Weighted clusters for the spin-1/2 Heisenberg model on a three-coordinated hexagonal net, J = (1, 0.5, 0.5)

Spins 1/2 sit on an infinite three-coordinated hexagonal net. Its 3D cell has twelve sites (A1 to A12), and A11(0,1,0) is A11 shifted by (0,1,0) cells. Each cell's 18 bonds form three symmetry classes:
class 1, J₁ = 1: A1–A8, A2–A3, A4–A7, A5–A12, A6–A9, A10–A11(0,1,0) (making dimers)
class 2, J₂ = 0.5: A1–A2, A3–A8(−1,0,0), A4–A5, A6–A10, A7–A12(1,1,0), A9–A11 (making dimers)
class 3, J₃ = 0.5: A1–A11(−1,−1,−1), A2–A7(0,−2,0), A3–A4, A5–A6, A8–A10(1,0,−1), A9–A12(2,0,0) (making dimers)
H = Σ J Sᵢ·Sⱼ counts each bond once, with ħ = 1. Bound the ground-state energy per site, e.

Bounds are rounded outwards (lower ones down, upper ones up). Unless stated otherwise, gaps and percentages come from the printed numbers.

Let c₁, c₂, c₃ be the means of ⟨S·S⟩ over each class. Then e = 0.5 c₁ + 0.25 c₂ + 0.25 c₃. Adding angular momenta shows c₁ + c₂ ≥ −1 on a two-arm star (A1, A2, A8) and c₁ + c₃ ≥ −1 on a two-arm star (A1, A8, A11(−1,−1,−1)). Multiplying by 0.25 and 0.25 and summing gives e ≥ −0.5000.

Any state bounds e from above. These repeat a unit along the given cell vectors, perhaps with commuting or disjoint gates on top, so that interval arithmetic can evaluate them on the infinite lattice.
optimized unit | repeated by | e ≤
twelve unentangled spins | (1,0,0) (0,1,0) (0,0,1) | −0.25 + 10⁻⁶
twelve spins with 18 commuting gates exp(−iθSᶻSᶻ), one a bond, in local axes | (1,0,0) (0,1,0) (0,0,1) | −0.3811
one 14-site and one 10-site cluster | (1,0,0) (0,1,0) (0,0,2) | −0.3860
two 12-site clusters joined by three 4-site and four 3-site gates | (1,2,0) (1,0,0) (0,0,1) | −0.3926

For Anderson's cluster bound, spread one cell's total couplings, 6 for c₁, 3 for c₂ and 3 for c₃, over the matching terms in a cluster, to make an operator W. Averaged over its symmetry copies, ⟨W⟩ = 12e in the ground state, so e ≥ λ/12 for its lowest eigenvalue λ. The weights can be tuned, and other terms added with weights that cancel over equivalent places, since neither changes that average. These are six of 48 clusters tried with tuned weights, each the best trade-off of bound and simplicity in its size range, except IV, picked as a weaker contrast:
I, a class-2 bond with its four neighbours: A1, A2, A3, A8, A7(0,−2,0), A11(−1,−1,−1)
II, a class-1 bond with its four neighbours and two further sites: A1, A8, A2, A3(1,0,0), A10(1,0,−1), A11(−1,−1,−1), A3, A2(1,0,0)
III, A1 with its three neighbours and seven further sites: A1, A2, A8, A11(−1,−1,−1), A3, A3(1,0,0), A9(−1,−1,−1), A7(0,−2,0), A10(1,0,−1), A10(−1,−2,−1), A2(1,0,0)
IV, a class-3 bond with its four neighbours and six further sites: A1, A11(−1,−1,−1), A2, A9(−1,−1,−1), A8, A10(−1,−2,−1), A3, A6(−1,−1,−1), A7(0,−2,0), A12(1,−1,−1), A3(1,0,0), A6(−1,−2,−1)
V, A1 with its three neighbours and nine further sites: A1, A2, A8, A11(−1,−1,−1), A3, A3(1,0,0), A9(−1,−1,−1), A7(0,−2,0), A10(1,0,−1), A10(−1,−2,−1), A8(−1,0,0), A2(1,0,0), A4(0,−2,0)
VI, A1 with its three neighbours and ten further sites: A1, A2, A8, A11(−1,−1,−1), A3, A3(1,0,0), A9(−1,−1,−1), A7(0,−2,0), A10(1,0,−1), A10(−1,−2,−1), A8(−1,0,0), A2(1,0,0), A6(−1,−1,−1), A4(0,−2,0)

The table has certified lower bounds on e, with the number of free weights in brackets. The gap is from a row's best bound to the best trial state's energy, relative to that energy's magnitude, 0.3926.
cluster | sites | bonds by class | equal weights | tuned weights | added pair terms | added four-site terms | gap | seconds
I | 6 | 2+1+2 | −0.4422 | none free | none free | none free | 13% | <0.1
II | 8 | 3+2+2 | −0.4861 | −0.4338 (1) | −0.4337 (2) | none free | 10% | 0.2
III | 11 | 4+3+3 | −0.4416 | −0.4186 (7) | −0.4149 (24) | not run | 5.7% | 0.8
IV | 12 | 4+4+3 | −0.4426 | −0.4261 (3) | −0.4242 (8) | not run | 8.0% | 0.5
V | 13 | 5+4+3 | −0.4537 | −0.4181 (9) | −0.4146 (38) | not run | 5.6% | 10
VI | 14 | 6+4+3 | −0.4647 | −0.4178 (10) | −0.4144 (44) | not run | 5.6% | 29
On VI, tuned weights close 65% of the gap from −0.4647 and added pair terms 4.7%. The 11 sites of III beat the 12 of IV by 0.0093.

Number the sites of III from 1 to 11. Each row's terms share its weight evenly.
for | terms | equal weight | mean in a ground state of that W | tuned weight
c₁ | 1–3 | 1.5 | −0.496 | 4.1
c₁ | 2–5 | 1.5 | −0.583 | 0.8
c₁ | 4–10 | 1.5 | −0.583 | 0.9
c₁ | 6–11 | 1.5 | −0.718 | 0.2
c₂ | 1–2 | 1 | −0.214 | 1.6
c₂ | 3–6 | 1 | −0.159 | 1.1
c₂ | 4–7 | 1 | −0.350 | 0.3
c₃ | 1–4 | 1 | −0.214 | 1.7
c₃ | 2–8 | 1 | −0.350 | 0.3
c₃ | 3–9 | 1 | −0.441 | 1
Equal weights let c₁ be −0.718 on 6–11 but −0.496 on the equivalent 1–3. Tuning gives these two terms the weights 0.20 and 4.1, and both means become −0.618 in a mixture of the tuned W's lowest states. For total Sᶻ = 1/2, 3/2, 5/2, 7/2, 9/2, W's lowest levels are −5.0231, −5.0231, −4.8788, −3.8609, −2.7036, and no other sector goes below the least of them. With these rounded weights, interval Cholesky factorization proves W ≥ −5.0232, so e ≥ −0.4186.

That optimum still tells apart operators that the lattice makes equivalent. Added terms equalize the sets (a), (b) and (c) in turn, each the best of up to four tried, using ten of the 17 further free weights.
set | added terms | mean just before its turn | weight
(a) | S·S on 1–7 | 0.104 | −0.187
(a) | S·S on 1–8 | 0.104 | −0.187
(a) | S·S on 2–4 | 0.116 | 0.053
(a) | S·S on 6–9 | 0.196 | 0.321
(b) | S·S on 1–5 | 0.147 | −0.067
(b) | S·S on 1–6 | 0.147 | −0.098
(b) | S·S on 2–3 | 0.150 | 0.038
(b) | S·S on 3–11 | 0.141 | −0.378
(b) | S·S on 7–10 | 0.181 | 0.505
(c) | S·S on 1–9 | 0.150 | −0.215
(c) | S·S on 1–10 | 0.150 | −0.157
(c) | S·S on 3–4 | 0.150 | −0.095
(c) | S·S on 5–8 | 0.175 | 0.467
The ten earlier weights are now 4.362, 0.772, 0.82, 0.046, 1.521, 0.935, 0.544, 1.485, 0.507, 1.008. With this rounding, W ≥ −4.9813, so e ≥ −0.4152, a gain of 0.0034. With unrounded weights, the three steps bring 44%, 37% and 19% of the gain. The table's −0.4149 comes from a separate certificate, with all 24 free weights tuned to seven decimals.

The best lower bound is the table's entry for VI with added pair terms, whose certificate isn't printed. So −0.4144 ≤ e ≤ −0.3926, which is 0.1426 to 0.1644 below the unentangled state's −0.25. Quantum Monte Carlo on 1728 sites at temperature 1/40 gives an uncertified −0.4022 ± 0.0001, 56% of the way from the lower bound to the upper.
uncertified mean | optimum of cluster VI | best trial state | difference × coefficient in e
c₁ | −0.6296 | −0.6508 | −0.0106
c₂ | −0.1978 | −0.1275 | 0.0176
c₃ | −0.2006 | −0.1415 | 0.0148
The last column adds up to 0.0218, which is cluster VI's gap.

Retuning cluster V, without added terms, at other values of J₃ gives these bounds, beside its uncertified means:
J₃ | e ≥ | c₁ | c₂ | c₃
−0.1 | −0.3905 | −0.71 | −0.13 | 0.04
0.1 | −0.3910 | −0.71 | −0.14 | −0.06
0.3 | −0.4003 | −0.67 | −0.17 | −0.13
0.7 | −0.4454 | −0.55 | −0.23 | −0.32
0.9 | −0.4820 | −0.48 | −0.23 | −0.41
1.3 | −0.5795 | −0.34 | −0.19 | −0.56
Used as a trial state at another J₃, the original ground state has energy e + (0.5 c₃)(J₃ − 0.5), which can't be below that row's bound. Since e ≤ −0.3926, J₃ = 0.9 gives c₃ ≥ (−0.4820 + 0.3926)/0.2 ≥ −0.447 and J₃ = 0.1 gives c₃ ≤ (−0.3910 + 0.3926)/(−0.2) ≤ −0.008.